Resonant atoms and molecules on the chain of linked squares at filling 2

Each site of the infinite chain of linked squares (rings ABAB, each joined to the next by a link between A sites) holds any number of atoms a and molecules b, with n = n_a + 2n_b. An A site (1/2 of all) has 2 ring bonds and 1 link bond, and a B site has 2 ring bonds.
H = −Σ_ring K_ij − ½ Σ_link K_ij + Σ u_i, with K_ij = a_i†a_j + ½b_i†b_j + h.c. and u = 4n(n − 1) + 8n_b − 2(b†a² + h.c.).
Bound e, the lowest energy per site at mean density ⟨n⟩ = 2.

Bounds and percentage ranges are rounded outwards (lower ends down, upper ends up). Gaps and other percentages come from the printed numbers.

Anderson's bound writes H as a sum of overlapping cluster Hamiltonians h, each at least its lowest level. A chemical potential handles the density: replacing u by v = u − 11n shifts e by −22. Each h conserves N = Σ n, so small N can be diagonalized (levels at or near the minimum are rounded down, to certified floors). For the tail of large N, h is bounded by a sum of one-site floors, since ±K_ij ≤ n_i + n_j, and b†a² + h.c. ≤ 4n_b + ¼n_a(n_a − 1) gives u ≥ −(7/2)n + (7/2)n².
A ring bond, from A to B, has h = −K₁₂ + 0.4v₁ + ½v₂. For N = 0…6 the lowest levels are 0, −6.091, −10.851, −13.869, −15.4199, −15.227, −13.442. For whole n the floor is 1.4n² − 6.8n ≥ 3n − 16.8 on A and 1.75n² − 8.25n ≥ 3n − 18 on B, so h ≥ 3N − 34.8, which is at least −13.8 from N = 7 on.
A link bond has h = −½K₁₂ + 0.2(v₁ + v₂). For N = 0…6 the lowest levels are 0, −2.7, −4.899, −6.297, −7.0272, −6.985, −6.219. For whole n the floor is 0.7n² − 3.4n ≥ n − 6.9 on each end, so h ≥ N − 13.8, which is at least −6.8 from N = 7 on.
So e ≥ 22 − 15.4199 + 1/4 × (−7.0272) ≥ 4.823.

For the star of bonds around an A site, let h be 0.99u − 9.61n at the centre, plus the mean of u − 9.54n − 2K over its 2 ring neighbours, plus 0.01u + 0.07n − 0.25K for its link neighbour. For N = 0…10 the lowest levels are 0, −9.999, −15.909, −20.954, −24.551, −26.577, −27.443, −27.5316, −27.522, −27.425, −27.244, and none is below −26.984 from there to N = 21. For whole n the floor is 3.465n² − 15.325n ≥ 0.88n − 18.55 on the centre, 1.75n² − 7.52n ≥ 0.88n − 9.8 on each of 2 tips and 0.035n² − 0.215n ≥ 0.88n − 8.56 on one tip, so h ≥ 0.88N − 46.71, which is at least −27.35 from N = 22 on. The stars add up to H with u replaced by u − 9.54n, so e ≥ 19.08 + 1/2 × (−27.5316) ≥ 5.314.

Trial states bound e from above. The best Gutzwiller product of one-site states that was found has probabilities P(0), P(1), … ≈ 0.005, 0.190, 0.604, 0.189, 0.012, <0.001, … with |⟨a⟩| = 1.16 and |⟨b⟩| = 0.11 on A, and 0.004, 0.185, 0.639, 0.164, 0.008, <0.001, … with |⟨a⟩| = 1.11 and |⟨b⟩| = 0.10 on B. From its unrounded amplitudes, on-site energy 8.7418 and hopping −2.9115 give e ≤ 5.831. Products of clusters of 2 sites, holding 1/2 of the ring bonds, give 5.736. Matrix-product states of bond dimension 2, 4, 8 and 12 give 5.628, 5.551, 5.529 and 5.526.

In the table, a cluster's bonds first have equal weights within a class, each with its share of its ends. Then each u, n and bond gets its own weight. The chemical potential is optimized for every entry. Sectors up to the listed N (lower for a row's smaller clusters) are certified one by one, on symmetric states, which hold the lowest level by Perron–Frobenius. Gaps from the reweighted bounds to 5.526 are relative to T = 3.02, the size of the hopping energy in the matrix-product state.
clusters | sites | N ≤ | states in the largest sector | e ≥ (equal) | e ≥ (reweighted) | gap | seconds
bonds | 2, 2 | 18 | 385 | 4.823 | 4.823 | 23% | 1
pairs of adjacent bonds of one class + link bonds | 3, 3, 2 | 11 | 458 | 5.127 | 5.155 | 12% | 1
stars | 4, 3 | 22 | 82160 | 5.259 | 5.318 | 6.9% | 93
4-rings + link bonds | 4, 2 | 14 | 4036 | 5.272 | 5.273 | 8.4% | 0.6

Once averaged over the lattice's symmetries, a state has the same ⟨n⟩, ⟨u⟩ and ⟨K⟩ throughout each class, and reweighting exploits that. The optimum of the equally weighted stars has these uncertified averages (leaving out a cluster whose bonds' best weights are nearly 0, where any missing share lies):
part | averages | its best share of the class's u or K
α: 1 A site of degree 3 | ⟨n⟩ = 2.02, ⟨u⟩ = 8.92 | 0.99
β: 2 B sites of degree 1 | ⟨n⟩ = 1.99, ⟨u⟩ = 8.19 | 0.99
γ: 1 A site of degree 1 | ⟨n⟩ = 2.00, ⟨u⟩ = 8.17 | 0.01
2 ring bonds α–β | ⟨K⟩ = 2.85 | 0.99
1 link bond α–γ | ⟨K⟩ = 2.65 | 1.00
After reweighting, ⟨u⟩ = 8.73 to 8.75 on A sites, ⟨u⟩ = 8.17 on B sites, ⟨K⟩ = 2.82 on ring bonds and ⟨K⟩ = 2.56 on link bonds. Leaving the weights of n, of u or of the bonds unoptimized gives 5.268, 5.260 or 5.287. With all weights free, also making equivalent sites agree on every P(n) up to n = 5 gives 5.328. Thus 5.328 ≤ e ≤ 5.526, and the Gutzwiller bound is too high by 10% to 17% of T.

With the hopping scaled by s, using reweighted 4-rings + link bonds:
s | e ≥ | Gutzwiller e ≤
1/4 | 6.983 | 7.102
1/2 | 6.615 | 7.001
3/4 | 6.018 | 6.505
5/4 | 4.441 | 5.064
3/2 | 3.555 | 4.239
2 | 1.679 | 2.469
As e is concave in s, the true hopping energy at s = 1 is at least (1.679 − 5.526)/1 = −3.847 and at most (5.526 − 6.615)/0.5 = −2.178.